How small can Cu²¹⁺ be?

Cu²¹⁺ (oxygen-like copper) has 8 electrons and a fixed nucleus, with H = Σᵢ(−½∇ᵢ² − 29/rᵢ) + W (continuum, nonrelativistic, atomic units), where W sums 1/rᵢⱼ over 28 pairs. What do bounds on energies prove about ⟨Σrᵢ⟩, ⟨Σrᵢ²⟩ and ⟨Σ1/rᵢ²⟩ in an exact ground state, of energy E?

Bounds are rounded outwards (lower ones down, upper ones up), as are the two percentages that pin ⟨Σ1/rᵢ²⟩. The gap and percentages come from the printed numbers.

The Hartree–Fock determinant 1s² 2s² 2p⁴ ³P gives E ≤ −1315.3. So for an observable A and any number t, a lower bound L on H + tA gives, in the ground state, t⟨A⟩ ≥ L − E ≥ L + 1315.3. Smearing the 8 electrons to Gaussians of width s lowers their repulsion, and their difference from a screening charge (charges q shaped like exp(−r²/a²)) has a positive Coulomb energy. Dropping that square gives Onsager's inequality W ≥ Σᵢu(rᵢ) − D, with u(r) = maxₛ[Σq erf(r/√(a² + s²))/r − 1/(√(2π)s)] and D = ΣΣqq′/√(π(a² + a′²)). That leaves independent electrons, whose lowest levels we add up. At t = 0, (q, a) = (1.48, 0.051), (2.91, 0.13), (3.6, 0.25) gives D ≤ 164.12 (the unrounded sum of self-energies near 17.1, 26.0, 20.7 and cross terms near 34.8, 23.6, 42.0). At a few radii, with one term for each Gaussian and the smeared electron's self-energy last, adding the terms as rounded:

r | best s | u(r) | screened charge 29 − ru
0.05 | 0.045 | 20.8 + 22.9 + 15.8 − 8.9 = 50.6 | 26.5
0.1 | 0.063 | 13.6 + 19.6 + 15.0 − 6.3 = 41.9 | 24.8
0.2 | 0.11 | 7.3 + 13.1 + 12.6 − 3.6 = 29.4 | 23.1
0.5 | 0.26 | 2.94 + 5.73 + 6.84 − 1.53 = 13.98 | 22.0

Lower bounds on the filled levels of −½∇² − 29/r + u are 1s² −370.52, 2s² −75.53, 2p⁴ −72.26, so E ≥ −1181.14 − 164.12 ≥ −1345.3. That gap, 30.0 or 2.3% of the upper bound's size, gets divided by t, so t can't be small, while a large t distorts the atom.

The virial theorem puts the kinetic energy at T ≤ 1345.3. Hardy's inequality gives ⟨Σ1/rᵢ²⟩ ≤ 8T ≤ 10763. Filling oscillator shells, 2 × 1.5 + 6 × 2.5 = 18, gives ⟨Σrᵢ²⟩ ≥ 18²/2T ≥ 0.120. Filling hydrogenic ones gives ⟨Σ1/rᵢ⟩ ≤ 2√((2/2 + 6/8)T) ≤ 97.1, so ⟨Σrᵢ⟩ ≥ 8²/97.1 ≥ 0.65. Adding tA to the one-electron potential, and refitting the screening, gives, around the best t:

A | t | L | ⟨A⟩
Σ1/rᵢ² | −0.015 | −1408.2 | ≤ 6194
Σ1/rᵢ² | −0.03 | −1481.6 | ≤ 5544
Σ1/rᵢ² | −0.07 | −1766.2 | ≤ 6442
Σ1/rᵢ² | 0.02 | −1273.9 | ≥ 2070
Σ1/rᵢ² | 0.05 | −1189.1 | ≥ 2524
Σ1/rᵢ² | 0.1 | −1083.0 | ≥ 2323
Σrᵢ | 150 | −1162.5 | ≥ 1.01
Σrᵢ | 300 | −1003.2 | ≥ 1.04
Σrᵢ | 700 | −621.6 | ≥ 0.99
Σrᵢ² | 300 | −1267.1 | ≥ 0.160
Σrᵢ² | 700 | −1189.9 | ≥ 0.179
Σrᵢ² | 1500 | −1062.1 | ≥ 0.168

With the term 700r², (q, a) = (1.31, 0.049), (3.35, 0.11), (3.33, 0.19) gives D ≤ 201.50 and, per electron, the lower bounds 1s² −360.03, 2p⁶ −44.72, so H + tA ≥ −988.38 − 201.50 ≥ −1189.9. Hence ⟨Σrᵢ²⟩ ≥ (−1189.9 + 1315.3)/700 ≥ 0.179. Compared with t = 0, this filling has 2 more in 2p, with 2 fewer in 2s.

With the term 300r, (q, a) = (1.37, 0.049), (3.48, 0.11), (3.13, 0.19) gives D ≤ 205.09 and, per electron, the lower bounds 1s² −346.10, 2p⁶ −17.64, so H + tA ≥ −798.04 − 205.09 ≥ −1003.2. Hence ⟨Σrᵢ⟩ ≥ (−1003.2 + 1315.3)/300 ≥ 1.04.

The term −0.03/r² lowers the effective l of s states to √(¼ − 0.06) − ½ = −0.064. Then (q, a) = (1.55, 0.047), (3.1, 0.13), (3.35, 0.25) gives D ≤ 171.64 and, per electron, the lower bounds 1s² −426.98, 2s² −81.02, 2p⁴ −73.49, so H + tA ≥ −1309.96 − 171.64 ≥ −1481.6. Hence ⟨Σ1/rᵢ²⟩ ≤ (−1481.6 + 1315.3)/(−0.03) ≤ 5544.

For comparison, per electron in the determinant's (not canonical) orbitals:

subshell | ⟨1/r²⟩ | ⟨r⟩ | ⟨r²⟩
1s | 1639 | 0.0527 | 0.00372
2s | 171 | 0.228 | 0.0610
2p | 56.0 | 0.197 | 0.0468
sum over all 8 | 3844 | 1.35 | 0.317

So ⟨Σ1/rᵢ²⟩, of which 1s supplies 85%, is pinned between 65% and 145% of the determinant's value. The bound on ⟨Σrᵢ⟩ reaches 77% (from T alone, 48%), and that on ⟨Σrᵢ²⟩, of which 2p supplies 59%, reaches 56% (from T alone, 38%). Neither gets an upper bound, since for t < 0 the energy is unbounded below.